From D towards DQG, one inequality at a time: chlorine peroxide (ClOOCl), (6e, 6o)

The model geometry is C2, with these bond lengths in Å: Cl1–O1, Cl2–O2 1.78; O1–O2 1.31. Angle: Cl1–O1–O2 112°. Dihedral: Cl1–O1–O2–Cl2 −83°. H is the Coulomb Hamiltonian of 6 electrons in the 6 natural orbitals of a ¹A CASSCF/cc-pVDZ solution, with 22 inner orbitals (11 a, 11 b) kept full. This finite model is defined by its integrals in double precision, and its lower bounds say nothing about the continuum.

Orbitals (C2 labels; main atomic weights):
1 (a): σ(O1–O2); O 2p 97%
2 (a): σ(Cl–O); O 2p 57%, Cl 3p 41%
3 (b): σ(Cl–O); O 2p 54%, Cl 3p 45%
4 (b): σ*(Cl–O); Cl 3p 49%, O 2p 40%
5 (a): σ*(Cl–O); Cl 3p 51%, O 2p 38%
6 (b): σ*(O1–O2); O 2p 81%, O 2s 11%

The determinant Φ with occupations |222000⟩ lies at −1068.4698 hartree. E is H's lowest singlet eigenvalue, in millihartree (mEh) from there, and −E will be called the correlation energy. Starting from the D lower bound, how much does each short violated inequality of type Q or G buy?

Energy bounds are rounded outwards (lower ones down, upper ones up). The gaps and percentages that follow come from the printed numbers.

⟨H⟩ is linear in the one- and two-electron density matrices (the moments), so its minimum under conditions that every state obeys is a lower bound, here certified in interval arithmetic. The minimizing moments are called the optimum. With annihilators a, occupations n = a†a and their total N, ⟨B†B⟩ ≥ 0 for any linear combination B of monomials aa (D), a†a† (Q) or a†a (G). The moments are spin-invariant, and obey the sum rules ⟨X(N − 6)⟩ = ⟨XS_z⟩ = 0 for X = 1 or a†a.

Full CI (92 ¹A functions) gives a state Ψ with the leading weights |222000⟩ 0.901, |211110⟩ 0.035, |022002⟩ 0.013, |220200⟩ 0.011, |202020⟩ 0.0099, |220020⟩ 0.0072 and occupations 1.957, 1.920, 1.918, 0.084, 0.079, 0.042. Ψ proves E ≤ −131.36 and is numerically exact, so a lower bound's gap to that is its own slack. D gives E ≥ −1600.7, a gap of 1119% of the correlation energy, and DQG gives E ≥ −137.78 (4.9%, in 0.08 s). Each step below finds a few monomials that expose a violation in the last optimum, imposes the condition on all their combinations (a small block of its matrix), and minimizes again. Progress is given as a share of the way from D to DQG. Moments are uncertified, and those of the D optimum include the occupations 0.116, 2.594, 2.613, 0.382, 0.293, 0.003.

Step 1. The optimum violates G on orbitals 2, 3 [σ(Cl–O)]. Take B₁ = a†₂↑a₃↑ and B₂ = a†₃↓a₂↓.
rounded mean of | Ψ | D
B₁†B₁ = (1−n₂↑)n₃↑ = n₃↑ − n₂↑n₃↑ | 0.038 | −0.910
B₂†B₂ = n₂↓(1−n₃↓) = n₂↓ − n₂↓n₃↓ | 0.039 | −0.919
B₁†B₂ = a†₃↑a₂↑a†₃↓a₂↓ = a†₃↑a†₃↓a₂↓a₂↑ | 0.018 | −2.216
The last column's −0.919 for B₂ is already impossible, and the cross term makes it worse. For B = B₁ + B₂, ⟨B†B⟩ = −0.910 − 0.919 − 2×2.216 = −6.261, against 0.113 in Ψ. Then E ≥ −1517.6, up by 83.1, and 5.7% of the way.

Step 2. The optimum violates Q on orbital 1 [σ(O1–O2)]. For B = a†₁↑a†₁↓, B†B = (1−n₁↑)(1−n₁↓) = 1 − n₁↑ − n₁↓ + n₁↑n₁↓ has the mean 0.017 in Ψ, but −0.981 in that optimum. Then E ≥ −1383.4, up by 134.2, and 15% of the way.

Step 3. The optimum violates G on orbitals 1 [σ(O1–O2)] and 2 [σ(Cl–O)]. Take B₁ = a†₂↑a₂↓ and B₂ = a†₂↑a₁↓.
rounded mean of | Ψ | after step 2
B₁†B₁ = (1−n₂↑)n₂↓ = n₂↓ − n₂↑n₂↓ | 0.021 | −0.053
B₂†B₂ = n₁↓(1−n₂↑) = n₁↓ − n₁↓n₂↑ | 0.037 | −0.177
B₁†B₂ = (1 − n₂↑)a†₂↓a₁↓ | 0.000 | −0.586
The last column's −0.177 for B₂ is already impossible, and the cross term makes it worse. For B = B₁ + B₂, ⟨B†B⟩ = −0.053 − 0.177 − 2×0.586 = −1.402, against 0.058 in Ψ. Then E ≥ −1368.5, up by 14.9, and 16% of the way.

Step 4. The optimum violates G on orbitals 1 [σ(O1–O2)] and 3 [σ(Cl–O)]. For B = a†₁↑a₃↓, B†B = (1−n₁↑)n₃↓ = n₃↓ − n₁↑n₃↓ has the mean 0.019 in Ψ, but −0.480 in that optimum. Then E ≥ −1330.3, up by 38.2, and 18% of the way.

Step 5. The optimum violates G on orbitals 1 [σ(O1–O2)] and 3 [σ(Cl–O)]. Take B₁ = a†₃↑a₁↓ and B₂ = a†₁↑a₃↓.
rounded mean of | Ψ | after step 4
B₁†B₁ = n₁↓(1−n₃↑) = n₁↓ − n₁↓n₃↑ | 0.038 | 0.022
B₂†B₂ = (1−n₁↑)n₃↓ = n₃↓ − n₁↑n₃↓ | 0.019 | 0.000
B₁†B₂ = a†₁↓a₃↑a†₁↑a₃↓ = −a†₁↑a†₁↓a₃↓a₃↑ | −0.002 | 0.977
In the last column B₂ has a mean square of about zero, which by Cauchy–Schwarz leaves no room for such a cross term. For B = B₁ − B₂, ⟨B†B⟩ = 0.022 + 0.000 − 2×0.977 = −1.932, against 0.061 in Ψ. Then E ≥ −1325.2, up by 5.1, and 19% of the way.

Step 6. The optimum violates G on orbitals 1 [σ(O1–O2)] and 3 [σ(Cl–O)]. For B = a†₁↑a₃↑, B†B = (1−n₁↑)n₃↑ = n₃↑ − n₁↑n₃↑ has the mean 0.020 in Ψ, but −0.456 in that optimum. Then E ≥ −1304.1, up by 21.1, and 20% of the way.

Step 7. The optimum violates G on orbitals 1 [σ(O1–O2)] and 2 [σ(Cl–O)]. Take B₁ = a†₂↓a₁↓ and B₂ = a†₁↑a₂↑.
rounded mean of | Ψ | after step 6
B₁†B₁ = n₁↓(1−n₂↓) = n₁↓ − n₁↓n₂↓ | 0.038 | −0.010
B₂†B₂ = (1−n₁↑)n₂↑ = n₂↑ − n₁↑n₂↑ | 0.020 | −0.095
B₁†B₂ = a†₁↓a₂↓a†₁↑a₂↑ = a†₁↑a†₁↓a₂↓a₂↑ | 0.002 | −0.522
The last column's −0.095 for B₂ is already impossible, and the cross term makes it worse. For B = B₁ + B₂, ⟨B†B⟩ = −0.010 − 0.095 − 2×0.522 = −1.149, against 0.062 in Ψ. Then E ≥ −1291.4, up by 12.7, and 21% of the way.

Step 8. The optimum violates Q on orbitals 2, 3 [σ(Cl–O)]. For B = a†₂↑a†₃↓, B†B = (1−n₂↑)(1−n₃↓) = 1 − n₂↑ − n₃↓ + n₂↑n₃↓ has the mean 0.020 in Ψ, but −0.453 in that optimum. Then E ≥ −1170.4, up by 121.0, and 29% of the way.

Step 9. The optimum violates G on orbitals 1 [σ(O1–O2)] and 2, 3 [σ(Cl–O)]. Take B₁ = a†₂↑a₃↓ and B₂ = a†₁↑a₃↓.
rounded mean of | Ψ | after step 8
B₁†B₁ = (1−n₂↑)n₃↓ = n₃↓ − n₂↑n₃↓ | 0.020 | 0.250
B₂†B₂ = (1−n₁↑)n₃↓ = n₃↓ − n₁↑n₃↓ | 0.019 | 0.000
B₁†B₂ = −n₃↓a†₁↑a₂↑ | 0.000 | −0.617
In the last column B₂ has a mean square of about zero, which by Cauchy–Schwarz leaves no room for such a cross term. For B = B₁ + B₂, ⟨B†B⟩ = 0.250 + 0.000 − 2×0.617 = −0.984, against 0.039 in Ψ. Then E ≥ −1153.1, up by 17.3, and 31% of the way.

Step 10. The optimum violates G on orbitals 1 [σ(O1–O2)], 2, 3 [σ(Cl–O)] and 6 [σ*(O1–O2)]. Take B₁ = a†₃↑a₁↓ and B₂ = a†₂↑a₆↓.
rounded mean of | Ψ | after step 9
B₁†B₁ = n₁↓(1−n₃↑) = n₁↓ − n₁↓n₃↑ | 0.038 | 0.003
B₂†B₂ = (1−n₂↑)n₆↓ = n₆↓ − n₂↑n₆↓ | 0.003 | 0.003
B₁†B₂ = a†₁↓a₃↑a†₂↑a₆↓ = a†₁↓a†₂↑a₆↓a₃↑ | 0.000 | −0.452
In the last column the cross term's size exceeds the Cauchy–Schwarz limit √(0.003×0.003) = 0.003. For B = B₁ + B₂, ⟨B†B⟩ = 0.003 + 0.003 − 2×0.452 = −0.898, against 0.041 in Ψ. Then E ≥ −1072.3, up by 80.8, and 36% of the way.

Some later steps, taken in the same way:
step | type | the block's lowest eigenvalue | E ≥ | of the way | gap over −E
15 | G | −0.26 | −979.0 | 42% | 645%
20 | G | −0.28 | −890.0 | 49% | 578%
30 | G | −0.14 | −792.7 | 55% | 503%
40 | G | −0.085 | −736.3 | 59% | 461%

At step 10, withdrawing the block of step 1, 2, 3, 4, 5, 6, 7, 8, 9 or 10 would cost 184.6, under 0.1, 20.0, under 0.1, 1.1, 12.5, 7.1, 93.1, 10.4 or 80.8 mEh. After step 40, the whole matrices still have an eigenvalue of −0.47 in Q and −1.6 in G.